Ising chain, with J₁, J₃, K, L and h

An infinite chain has spins σ = ±1. The energy is the sum over i of w = J₁σᵢ₋₁σᵢ + J₃σᵢ₋₃σᵢ + Kσᵢ₋₂σᵢ₋₁σᵢ + Lσᵢ₋₄σᵢ₋₂σᵢ − hσᵢ. Bound the least energy per site, E₀, over all sequences, for (J₁, J₃, K, L, h) = (3, 2, 2, −1, 6) and (−1, 3, 2, 1, 3).

A sequence is a walk v → v′ on 16 states, the last four symbols, and w(x) is the cost of appending x. For any function u, u(v′) − u(v) telescopes, so E₀ ≥ min [w + u(v′) − u(v)] over all steps. Any cycle's mean cost is an upper bound, and the best u reaches the minimum mean cycle.

For (3, 2, 2, −1, 6), no step is cheaper than appending + to +−+−, so E₀ ≥ −3 − 2 − 2 − 1 − 6 = −14. Howard's policy iteration chooses one step p from each state, at first the cheapest. It keeps the best cycle, reroutes the states that miss it, and solves u(v) = w − (cycle mean) + u(v′) along p. The next round takes the steps of least w + u(v′). The table gives each round's p, after rerouting, and its u.

v | w(+) | w(−) | p₁ | u₁ | p₂ | u₂ | p₃ | u₃
++++ | 0 | 0 | − | 9/2 | − | 7 | − | 16/3
+++− | −10 | 10 | + | 0 | + | 2 | + | 0
++−+ | −2 | 2 | + | 11/2 | − | 7 | − | 14/3
++−− | −4 | 4 | + | 4 | + | 8 | + | 22/3
+−++ | −4 | 4 | + | 3 | + | 6 | + | 14/3
+−+− | −14 | 14 | + | −6 | + | 0 | + | −8/3
+−−+ | −6 | 6 | + | 7/2 | + | 7 | + | 6
+−−− | −8 | 8 | + | −2 | + | 2 | + | 4/3
−+++ | 2 | −2 | − | 5/2 | − | 5 | − | 10/3
−++− | −8 | 8 | + | 2 | + | 4 | + | 2
−+−+ | −4 | 4 | + | 7/2 | − | 9 | + | 6
−+−− | −6 | 6 | + | 2 | + | 6 | + | 16/3
−−++ | −2 | 2 | + | 5 | + | 8 | + | 20/3
−−+− | −12 | 12 | + | −4 | + | 2 | + | −2/3
−−−+ | −8 | 8 | + | 3/2 | + | 5 | + | 4
−−−− | −10 | 10 | + | −4 | + | 0 | + | −2/3

Gaps are relative to the full range of the energy per site, from the minimum to the maximum mean cycle, 46/3.
Round 1: repeating (+++−) gives E₀ ≤ −9/2. The worst step, ++−+ → +−+−, gives E₀ ≥ 2 − 6 − 11/2 = −19/2, a gap of 33%.
Round 2: repeating (+−) gives E₀ ≤ −5. The worst step, −+−+ → +−++, gives E₀ ≥ −4 + 6 − 9 = −7, a gap of 13%.
Round 3: repeating (+−+++−) gives E₀ ≤ −16/3. Take u = u₃. Then no excess Δ = w + u(v′) − u(v) + 16/3 is negative:

v | u | Δ(+) | Δ(−)
++++ | 16/3 | 16/3 | 0
+++− | 0 | 0 | 68/3
++−+ | 14/3 | 10/3 | 0
++−− | 22/3 | 0 | 10/3
+−++ | 14/3 | 0 | 20/3
+−+− | −8/3 | 0 | 82/3
+−−+ | 6 | 0 | 14/3
+−−− | 4/3 | 0 | 34/3
−+++ | 10/3 | 28/3 | 0
−++− | 2 | 0 | 56/3
−+−+ | 6 | 0 | 2/3
−+−− | 16/3 | 0 | 22/3
−−++ | 20/3 | 0 | 8/3
−−+− | −2/3 | 0 | 70/3
−−−+ | 4 | 0 | 26/3
−−−− | −2/3 | 0 | 46/3

Δ vanishes along +−+− → −+−+ → +−++ → −+++ → +++− → ++−+ → +−+−, which repeats (+++−+−), so E₀ = (3L − J₁ − J₃ − K − h)/3 = −16/3. No other cycle ties. A cheapest fault, …(+++−+−) +− (+++−+−)…, pays 2/3 on −+−+ → +−+−. Now vary h ≥ 0 alone. As E₀ is concave, certificates at the crossings and limits (not shown) prove the whole table.

a ground state | E₀ | range
(+−) | −5 | 0 ≤ h ≤ 5
(+++−+−) | (−10 − h)/3 | 5 ≤ h ≤ 11
(+++−) | (−3 − h)/2 | 11 ≤ h ≤ 15
(+) | 6 − h | h ≥ 15

For (−1, 3, 2, 1, 3), no step is cheaper than appending + to +−−+, so E₀ ≥ −1 − 3 − 2 − 1 − 3 = −10.

v | w(+) | w(−) | p₁ | u₁ | p₂ | u₂ | p₃ | u₃
++++ | 2 | −2 | − | 0 | − | 0 | − | 4/3
+++− | 0 | 0 | + | 0 | − | −8/7 | − | 0
++−+ | −4 | 4 | + | −2 | + | 10/7 | + | 2
++−− | 2 | −2 | − | −10 | − | −30/7 | − | −10/3
+−++ | −4 | 4 | + | 0 | + | 16/7 | + | 8/3
+−+− | −6 | 6 | + | −4 | + | 4/7 | + | 4/3
+−−+ | −10 | 10 | + | −10 | + | −46/7 | + | −6
+−−− | −4 | 4 | + | −10 | + | −38/7 | + | −14/3
−+++ | 0 | 0 | + | 2 | + | 22/7 | − | 10/3
−++− | −2 | 2 | + | −2 | − | 6/7 | − | 2
−+−+ | −2 | 2 | + | 0 | + | 24/7 | + | 4
−+−− | 4 | −4 | − | −12 | − | −44/7 | − | −16/3
−−++ | −6 | 6 | + | −2 | + | 2/7 | + | 2/3
−−+− | −8 | 8 | + | −6 | + | −10/7 | + | −2/3
−−−+ | −8 | 8 | + | −8 | + | −32/7 | + | −4
−−−− | −2 | 2 | + | −8 | + | −24/7 | + | −8/3

Gaps are relative to the full range, 32/3.
Round 1: repeating (−++++) gives E₀ ≤ −2. The worst step, +++− → ++−−, gives E₀ ≥ −10, a gap of 75%.
Round 2: repeating (−−−++++) gives E₀ ≤ −22/7. The worst step, −+++ → +++−, gives E₀ ≥ −8/7 − 22/7 = −30/7, a gap of 11%.
Round 3: repeating (−−+++−) gives E₀ ≤ −10/3. Take u = u₃. Then no excess Δ = w + u(v′) − u(v) + 10/3 is negative:

v | u | Δ(+) | Δ(−)
++++ | 4/3 | 16/3 | 0
+++− | 0 | 16/3 | 0
++−+ | 2 | 0 | 20/3
++−− | −10/3 | 8/3 | 0
+−++ | 8/3 | 0 | 20/3
+−+− | 4/3 | 0 | 8/3
+−−+ | −6 | 0 | 56/3
+−−− | −14/3 | 0 | 28/3
−+++ | 10/3 | 4/3 | 0
−++− | 2 | 4/3 | 0
−+−+ | 4 | 0 | 8/3
−+−− | −16/3 | 20/3 | 0
−−++ | 2/3 | 0 | 32/3
−−+− | −2/3 | 0 | 20/3
−−−+ | −4 | 0 | 44/3
−−−− | −8/3 | 0 | 16/3

Δ vanishes along +−−− → −−−+ → −−++ → −+++ → +++− → ++−− → +−−−, which repeats (+++−−−), so E₀ = (J₁ − 3J₃)/3 = −10/3. No other cycle ties. A cheapest fault, …(+++−−−) ++++−−− (+++−−−)…, pays 4/3 on −+++ → ++++. Now vary h ≥ 0 alone.

a ground state | E₀ | range
(+++−−−) | −10/3 | 0 ≤ h ≤ 13/3
(++++−−−) | (−19 − h)/7 | 13/3 ≤ h ≤ 11/2
(++++−) | (−1 − 3h)/5 | 11/2 ≤ h ≤ 13
(+) | 5 − h | h ≥ 13